Temple and Schur bounds for Fe₄ as a butterfly

All 4 sites are Fe³⁺ (s = 5/2). H = Σ J Sᵢ·Sⱼ over 5 bonds (model values, cm⁻¹):
J = 24 on 2–3
J = 20 on 1–3, 1–4, 2–4
J = 10 on 1–2
Bound E(S), the lowest energy of total spin S, and find the ground state's spin.

Bounds are rounded outwards (lower ones down, upper ones up), and the squared elements w and the terms of Schur's sum are rounded up. Errors and differences come from the printed numbers.

With S(…) summing spins, H is H₀ = 10 S₁·S₂ + 20 S(1,2)·S(3,4) plus V = 4 S₂·S₃. If S(1,2) and S(3,4) have spins a and b, H₀ has Kambe's levels ε = −5 a(a+1) − 10 b(b+1) + 10 S(S+1) − 87.5. Also 4 S₂·S₃ ≥ −4×(5/2)×(5/2 + 1) = −35.

By Weyl, a sector's nth level is at least its nth ε − 35; ρ is this bound for n = 2. Its first Kambe state has ⟨H⟩ = η ≥ E, where each bond of V adds J × projection factors × the dot product of the groups it joins. V's squared elements w to other states follow from 6j symbols, and only nonzero ones are listed. Temple gives E ≥ η − Σw/(ρ − η) if η < ρ. The Schur complement gives E ≥ L if L < ρ and Σ w/(ε − 35 − L) ≤ η − L.

S = 0, 6 multiplets: (a, b) = (5, 5) at ε = −537.5, (4, 4) at −387.5, (3, 3) at −267.5, (2, 2) at −177.5, …
  η = −537.5 + 4×(1/2)×(1/2)×(−30) = −567.5, and ρ = −422.5.
  To (4, 4) at −387.5: w = 4²×275/144 < 30.56
  Temple: E ≥ −567.5 − 30.56/145 ≥ −567.711.
  Schur: L = −567.711 works, as 30.56/145.211 ≤ 0.2105 ≤ 0.211.

S = 1, 15 multiplets: (a, b) = (5, 5) at ε = −517.5, (4, 5) at −467.5, (5, 4) at −417.5, (4, 4) at −367.5, …
  η = −517.5 + 4×(1/2)×(1/2)×(−29) = −546.5, and ρ = −502.5.
  To (4, 5) at −467.5: w = 4²×3/8 = 6
  To (5, 4) at −417.5: w = 4²×3/8 = 6
  To (4, 4) at −367.5: w = 4²×11/6 < 29.34
  Temple: E ≥ −546.5 − 41.34/44 ≥ −547.440.
  Schur: L = −546.902 works, as 6/44.402 + 6/94.402 + 29.34/144.402 ≤ 0.1352 + 0.0636 + 0.2032 = 0.402 ≤ 0.402.

Diagonalization certifies −567.691166 ≤ E(0) ≤ −567.691165. Errors from that upper end, relative to η − E ≈ −567.5 + 567.691165 = 0.191165, with Schur and Ritz keeping the lowest Kambe states exactly:
  Weyl: ≥ −572.5 (2516%)
  Temple: ≥ −567.711 (10%)
  1 state: ≥ −567.711 (10%), ≤ −567.5 (100%)
  2 states: ≥ −567.691202 (0.019%), ≤ −567.69074 (0.22%)
  3 states: ≥ −567.691166 (<0.01%), ≤ −567.691164 (<0.01%)
Second-order perturbation theory, −567.5 − 30.56/150 ≈ −567.704, is too low by 6.7% of η − E.

For other spins Weyl gives E(2) ≥ −512.5 from (5, 5), E(3) ≥ −452.5 from (5, 5), E(4) ≥ −372.5 from (5, 5), and no less for the rest. So S = 0 is lowest, by between −546.902 + 567.691165 = 20.789165 and −546.5 + 567.691166 = 21.191166 cm⁻¹.